Freezing one spin at a time: a lower bound for a hexagonal prism in the Hubbard model

The 12 sites have one orbital each, and the 18 bonds are 1–2–3–4–5–6, 7–8–9–10–11–12, 1–6, 1–7, 2–8, 3–9, 4–10, 5–11, 6–12 and 7–12. The Hamiltonian is H = −t Σ hᵢⱼ + U Σ nᵢ↑nᵢ↓, where hᵢⱼ = Σσ (c†ᵢσ cⱼσ + h.c.) hops along a bond. Here t = 1 and U = 1, so energies are in units of t.

We bound E₀, the lowest energy of this finite lattice model with 10 electrons, from below using only 12×12 matrices.

Bounds are rounded outwards (lower ones down, upper ones up, after a tiny safety margin that can shift even round values), unless marked “about”. Percentages come from the printed numbers.

The one-electron levels are ±3, ±2 (twice), ±1 and 0 (four times), so 10 free electrons leave an open shell, with two in the four orbitals at 0. Minimizing the one-body part and the interaction separately gives about −16.00. From above, the best determinant found, with Sᶻ = 1, gives −14.033 and a Lanczos vector of spin 0 over 627,264 determinants gives E₀ ≤ −14.183, a correlation energy of 0.150.

Every multiplet has a state with five electrons of each spin. Write H = H↑ + H↓, where H↑ has the up spins' one-body terms and half of the interaction. The down electrons don't move in H↑ (a Falicov–Kimball model), so its minimum is found by freezing them on five sites, raising those by 0.5, and filling the lowest five levels. H↓ has the same minimum. There are 792 patterns, in 38 symmetry classes, and all were bounded in interval arithmetic in <0.01 s. These are the lowest eight and the highest two. A bond is cut if just one of its ends holds a frozen electron.

frozen on | equivalent patterns | bonds cut | moving electrons there | energy ≥
{1, 2, 4, 7, 9} | 24 | 11 | 1.35 | −7.2471
{1, 3, 5, 7, 10} | 12 | 13 | 1.36 | −7.2463
{2, 4, 5, 7, 9} | 24 | 13 | 1.36 | −7.2462
{1, 3, 4, 7, 8} | 24 | 9 | 1.37 | −7.2407
{1, 3, 5, 7, 8} | 24 | 11 | 1.38 | −7.2399
{2, 3, 4, 7, 9} | 24 | 9 | 1.38 | −7.2387
{2, 3, 4, 6, 7} | 24 | 11 | 1.39 | −7.2368
{2, 5, 7, 8, 9} | 12 | 9 | 1.40 | −7.2358
{3, 4, 5, 7, 9} | 24 | 9 | 1.59 | −7.1469
{1, 2, 3, 4, 5} | 12 | 7 | 1.59 | −7.1456

With {1, 2, 4, 7, 9} frozen, the filled levels are −2.816, −1.875, −1.727, −0.828 and 0, and the next is 0.155. Before rounding, the filled levels add up to the table's first energy, so E₀ ≥ 2×(−7.2471) = −14.4942. That closes 83% of the distance from −16.00 to the upper bound and leaves 207% of the correlation energy. A term Σ wᵢ(nᵢ↑ − nᵢ↓) can be moved from one half to the other, but all sites are equivalent and the bound is concave in w, so that gains nothing. For other U and electron numbers N the same steps give:

U | N | a lowest pattern at w = 0 | bonds cut | E₀ ≥ | E₀ ≤ (determinant)
−4 | 10 | {2, 4, 6, 7, 9} | 15 | −29.205 | −26.678
0.5 | 10 | {1, 2, 4, 7, 9} | 11 | −15.208 | −15.008
2 | 10 | {1, 2, 4, 7, 9} | 11 | −13.275 | −12.153
4 | 10 | {2, 4, 5, 7, 9} | 13 | −11.486 | −9.004
8 | 10 | {1, 3, 4, 7, 8} | 9 | −9.648 | −6.292
16 | 10 | {1, 2, 3, 4, 7} | 7 | −8.427 | −5.325
1 | 4 | {1, 7} | 4 | −9.868 | −9.749
1 | 6 | {3, 4, 7} | 7 | −13.357 | −13.249
1 | 8 | {2, 5, 7, 10} | 12 | −14.836 | −14.666
1 | 12 | {2, 4, 6, 7, 9, 11} | 18 | −14.145 | −13.413
1 | 14 | {1, 2, 3, 5, 7, 8, 10} | 11 | −12.495 | −12.033
1 | 16 | {1, 3, 4, 6, 7, 8, 10, 11} | 12 | −10.836 | −10.666